A moment bootstrap for the spinless t–V model on a two-dimensional net with four-rings and three sites per cell at n = 1/3

Spinless fermions move on an infinite two-dimensional lattice with sites A, B and C in each cell. Each cell's bonds, with the far end's cell offset in brackets, are of four types:
  α: A–B
  β: A–C, B–C(1,1)
  γ: C–C(1,0)
  δ: C–C(1,1)
Coordination numbers are 2 for A and B, and 6 for C.

  H = Σ_bonds [−t T_ij + V n_i n_j],

with T_ij = c†_i c_j + h.c. and n_i = c†_i c_i. Here t = 1 and V = 4. There are n = 1/3 fermions per site, or 1 per cell, and e is the ground-state energy per site. Which families of operators raise the lower bound on e most?

Bounds on e are rounded outwards (lower ones down, upper ones up). Gaps and percentages come from the rounded bounds.

For any operators O_a, the matrix ⟨O_a† O_b⟩ is positive semidefinite. The expectation values (moments) of a ground state averaged over the symmetries of H obey this. So the least energy of all symmetric moments that do, and that have the given density, is a lower bound, which a sum of squares certifies. Sites are named by position, so B10 is site B of cell (1,0). The equations of motion
  [c(A00), H] = −[c(B00) + c(C00)] + 4 [n(B00) + n(C00)] c(A00),
  [c(C11), H] = −[c(B00) + c(C00) + c(C01) + c(A11) + c(C21) + c(C22)] + 4 [n(B00) + n(C00) + n(C01) + n(A11) + n(C21) + n(C22)] c(C11)
suggest which O to try.

Positive density matrices on single bonds, kept throughout, give e ≥ −1.3048. At that optimum the amplitudes g = ⟨c†_i c_j⟩ around site C have Σg² = 2 × 0.3536² + 4 × 0.5000² ≈ 1.250, above Pauli's limit ⟨n⟩(1 − ⟨n⟩) = 0.500 × 0.500 ≈ 0.250. Operators are taken from windows: those of radius 0 to 3, counted in bonds, around the sites A00 B00 C00 A11 C11 hold 5, 13, 34 and 68 sites. Taking as O every c_i and c†_i in the largest window gives −0.6674. With windows of radius 0, 1, 2 and 3 this bound is −0.9518, −0.6887, −0.6714 and −0.6674.

Upper bounds come from trial states. Uncorrelated sites, filled at random, have energy 20/27. A Hartree–Fock state with about equal densities on equivalent sites gives e ≤ −0.4604. Separate strips holding 14/15 of the bonds, in matrix-product states of bond dimension 120, give e ≤ −0.4794. A gap is the distance from a lower bound to −0.4794, relative to the energy 20/27 + 0.4794 ≈ 1.2201 gained over the uncorrelated sites.

Each round now tries every remaining family and keeps the best. One-site operators fill the window of radius 2, and the others that of radius 1, which has 16 bonds. Here a pair i, j is a bond; a triple i, j, k is any three connected sites; l is two bonds from i; ñ_i = n_i − ½. Adjoints are included. The 6-site ρ is the density matrix of the sites A00 B00 C00 C10 C11 C21. A ground state also has ⟨[H, O]⟩ = 0, which is tried for number-conserving O of low degree whose equation needs no new moments. Trials above a size limit were skipped. Each entry is the rise of the rounded lower bound, in percent of the distance 0.1880 from −0.6674 to the upper bound, and 0 stands for anything under 0.05.
family | new moments at first | round 1 | round 2 | round 3 | round 4 | round 5
{n_i, c†_i c_j} | 225 | 1.1 | 8.4 | 1.1 | kept | kept
c_i c_j | 41 | 0 | 0 | 0 | 0 | 0
ñ_i c_j | 433 | 63.5 | kept | kept | kept | kept
ñ_i ñ_j | 38 | 0 | 0 | 0 | 1.4 | not tried
c_i c_j c_k | 350 | 0 | 4.6 | 0 | 0 | 0
c†_i c_l | 203 | 0 | 0 | 0 | 1.8 | kept
c_i c_l | 120 | 0 | 0 | 0 | 0 | 0
ñ_i c_l | 966 | 0 | not tried | not tried | not tried | not tried
6-site ρ | 245 | 52.3 | 16.1 | kept | kept | kept
⟨[H, O]⟩ = 0 | 0 | no equations | 2.4 | 0.4 | 0.5 | 0.5
Once ñ_i c_j is in, the gain from {n_i, c†_i c_j} grows from 1.1% to 8.4%. Once ñ_i c_j is in, the gain from c_i c_j c_k grows from 0% to 4.6%. Most of what 6-site ρ offered in round 1 is also supplied by ñ_i c_j. Most of what {n_i, c†_i c_j} offered in round 2 is also supplied by 6-site ρ.

In the ladder each row adds to those above it. The last columns are some uncertified means at one optimum. Sums and limits use their unrounded values.
added | moments | largest matrix | seconds for this solve alone | lower bound | gap | T_ij on α | T_ij on β | n_i n_j on β | T_ij on γ | T_ij on δ | Σg² | Pauli's limit
bonds only | 10 | 2 | <0.1 | −1.3048 | 68% | 0.500 | 0.707 | 0.000 | 1.000 | 1.000 | 1.250 | 0.250
c_i | 142 | 68 | 0.2 | −0.6674 | 15% | 0.572 | 0.440 | 0.000 | 0.274 | 0.276 | 0.172 | 0.233
ñ_i c_j | 575 | 100 | 0.8 | −0.5481 | 5.6% | 0.691 | 0.344 | 0.007 | 0.196 | 0.165 | 0.092 | 0.170
6-site ρ | 772 | 100 | 1 | −0.5178 | 3.1% | 0.754 | 0.312 | 0.012 | 0.152 | 0.171 | 0.075 | 0.144
{n_i, c†_i c_j} | 950 | 100 | 1 | −0.5158 | 3.0% | 0.753 | 0.314 | 0.012 | 0.150 | 0.162 | 0.074 | 0.144
c†_i c_l | 1391 | 129 | 4 | −0.5125 | 2.7% | 0.756 | 0.312 | 0.012 | 0.141 | 0.163 | 0.072 | 0.142
⟨[H, O]⟩ = 0 | 1391 | 129 | 3 | −0.5115 | 2.6% | 0.765 | 0.307 | 0.013 | 0.143 | 0.160 | 0.070 | 0.141

From the bound −0.5115 after round 5, leaving out c_i costs 0.0222; ñ_i c_j costs 0.0194; 6-site ρ costs 0.0115; {n_i, c†_i c_j} costs 0.0055; c†_i c_l costs 0.0034; ⟨[H, O]⟩ = 0 costs 0.0010.

The gap 0.0321 of the best bound splits among the terms of H by the difference of their uncertified means:
term | coefficient per site | mean in the bound | in the best trial state | part of the gap
T_ij on α bonds | −1/3 | 0.7649 | 0.8692 | −0.0348
n_i n_j on α bonds | 4/3 | 0.0023 | 0.0016 | −0.0009
T_ij on β bonds | −2/3 | 0.3072 | 0.2766 | 0.0204
n_i n_j on β bonds | 8/3 | 0.0128 | 0.0117 | −0.0029
T_ij on γ bonds | −1/3 | 0.1430 | 0.0472 | 0.0319
n_i n_j on γ bonds | 4/3 | 0.0033 | 0.0058 | 0.0033
T_ij on δ bonds | −1/3 | 0.1598 | 0.1088 | 0.0170
n_i n_j on δ bonds | 4/3 | 0.0058 | 0.0043 | −0.0020
These approximate parts add up to 0.0320.

Result: −0.5115 ≤ e ≤ −0.4794, a gap of 2.6%. The best mean-field energy found, −0.4604, is too high by 0.0190 to 0.0511.